Nucleation of superconductivity at a surface in a reversing magnetic field

The linearized Ginzburg–Landau operator H = −∂²/∂x² + (−i∂/∂y − A(x))² + V(x) acts in the continuum half-plane, with ∂ψ/∂x = ½ψ at x = 0. The field B = A′ is −1 for 0 < x < 1.5 and 1 for x > 1.5, and A(0) = 0. V is 0.5 for 0 < x < 1.5, and otherwise 0. Enclose E, the bottom of the spectrum.

Bounds are rounded outwards (lower ones down, upper ones up), and the least values of G and the parabolas' minima are rounded down. Gaps come from the printed numbers.

Here A = −x and x − 3 in turn. For ψ = e^(iky)f(x), the potential for f is (A − k)² + V, with lowest level E(k).

From above, take f = 4 + 3x − x² on 0 < x < 4, and 0 elsewhere.
x | ∫f² | ∫f′² | ∫Af² | ∫A²f²
0 to 1.5 | 921/20 | 9/2 | −24993/640 | 183429/4480
1.5 to 4 | 625/12 | 125/6 | −14375/384 | 111875/2688
The best k is ⟨A⟩ ≈ −0.7794, with energy 0.2582 + 0.8413 − 0.6075 + 0.3162 (the last from V and the boundary), so E ≤ 0.809.

At k = −0.8, for any continuous F, expanding ∫(f′ + Ff)² ≥ 0 bounds E(k) by the least of G = F′ − F² + (A + 0.8)² + V.
x | F | G | least
0 to 0.25 | −0.5 + 0.12x | 1.01 − 1.48x + 0.9856x² | 0.701
0.25 to 0.5 | −0.53 + 0.24x | 1.0991 − 1.3456x + 0.9424x² | 0.661
0.5 to 0.75 | −0.55 + 0.28x | 1.1175 − 1.292x + 0.9216x² | 0.664
0.75 to 1 | −0.55 + 0.28x | 1.1175 − 1.292x + 0.9216x² | 0.666
1 to 1.25 | −0.47 + 0.2x | 1.1191 − 1.412x + 0.96x² | 0.667
1.25 to 1.5 | −0.27 + 0.04x | 1.1071 − 1.5784x + 0.9984x² | 0.694
1.5 to 1.75 | −0.93 + 0.48x | 4.4551 − 3.5072x + 0.7696x² | 0.674
1.75 to 2 | −1.21 + 0.64x | 4.0159 − 2.8512x + 0.5904x² | 0.675
2 to 2.25 | −1.37 + 0.72x | 3.6831 − 2.4272x + 0.4816x² | 0.660
2.25 to 2.5 | −1.55 + 0.8x | 3.2375 − 1.92x + 0.36x² | 0.687
2.5 to 2.75 | −1.55 + 0.8x | 3.2375 − 1.92x + 0.36x² | 0.677
2.75 to 3 | −1.55 + 0.8x | 3.2375 − 1.92x + 0.36x² | 0.680
3 to 3.25 | −1.43 + 0.76x | 3.5551 − 2.2264x + 0.4224x² | 0.677
3.25 to 3.5 | −1.04 + 0.64x | 4.3984 − 3.0688x + 0.5904x² | 0.660
above 3.5 | −2.3 + x | 0.55 + 0.2x | 1.250
The boundary term has the right sign, as F(0) = −0.5 ≥ −0.5, so E(−0.8) ≥ 0.660, against an uncertified estimate of 0.749.

Outside −4 ≤ k ≤ 2.5, |A − k| ≥ 2.5 for 0 ≤ x ≤ 1.5. Any zero of A − k then has 2.5 magnetic lengths of uniform field on each side. Cut out with Neumann ends, that oscillator starts above 0.98|B|, and the potential is higher everywhere else, so E(k) ≥ 0.98. In between, E(k) − k² is a minimum of functions linear in k, so it's concave and lies above its chords. Fine step potentials bound E(k) at each node:
k | E(k) ≥ | parabola below E back to the last node (rounded) | its minimum
−4 | 9.680 | – | –
−1 | 0.788 | k² + 2.0360k + 1.8240 | 0.787 at −1.02
−0.8 | 0.748 | k² + 1.6000k + 1.3880 | 0.748 at −0.8
−0.73 | 0.747 | k² + 1.5157k + 1.3206 | 0.746 at −0.758
−0.6 | 0.760 | k² + 1.4300k + 1.2580 | 0.746 at −0.72
−0.4 | 0.810 | k² + 1.2500k + 1.1500 | 0.760 at −0.6
0 | 0.936 | k² + 0.7150k + 0.9360 | 0.808 at −0.36
0.6 | 0.995 | k² − 0.5017k + 0.9360 | 0.873 at 0.25
1.2 | 0.999 | k² − 1.79333k + 1.71100 | 0.906 at 0.90
1.8 | 0.999 | k² − 3.0000k + 3.1590 | 0.909 at 1.50
2.5 | 0.999 | k² − 4.3000k + 5.4990 | 0.876 at 2.15
The weakest stretch, −0.8 to −0.73, gives E ≥ 0.746.

Finite elements at k = −0.751 give E ≤ 0.747243. Adding nodes where the bound is weakest, with each E(k) bounded to five places:
nodes | weakest k | lower | gap/max abs(B) | seconds
2 | −0.08 | −5.7 | 6.4 | 0.5
4 | −0.91 | 0.11 | 0.64 | 0.8
7 | 0.57 | 0.60 | 0.15 | 1
11 | −0.76 | 0.74678 | 4.6e-4 | 2
13 | −0.75 | 0.747179 | 6.4e-5 | 2
With 13 nodes, the parabolas stay above the unrounded upper bound outside [−0.8, −0.6], so any minimizing k lies there.

At k = −0.751, ⟨x⟩ ≈ 1.75, ⟨(A − k)²⟩ ≈ 0.262 and E″ ≈ 1.2, and the regions hold 0.3906 and 0.6094 of the state (uncertified). The band dips at least 0.252 below the bulk Landau level 1.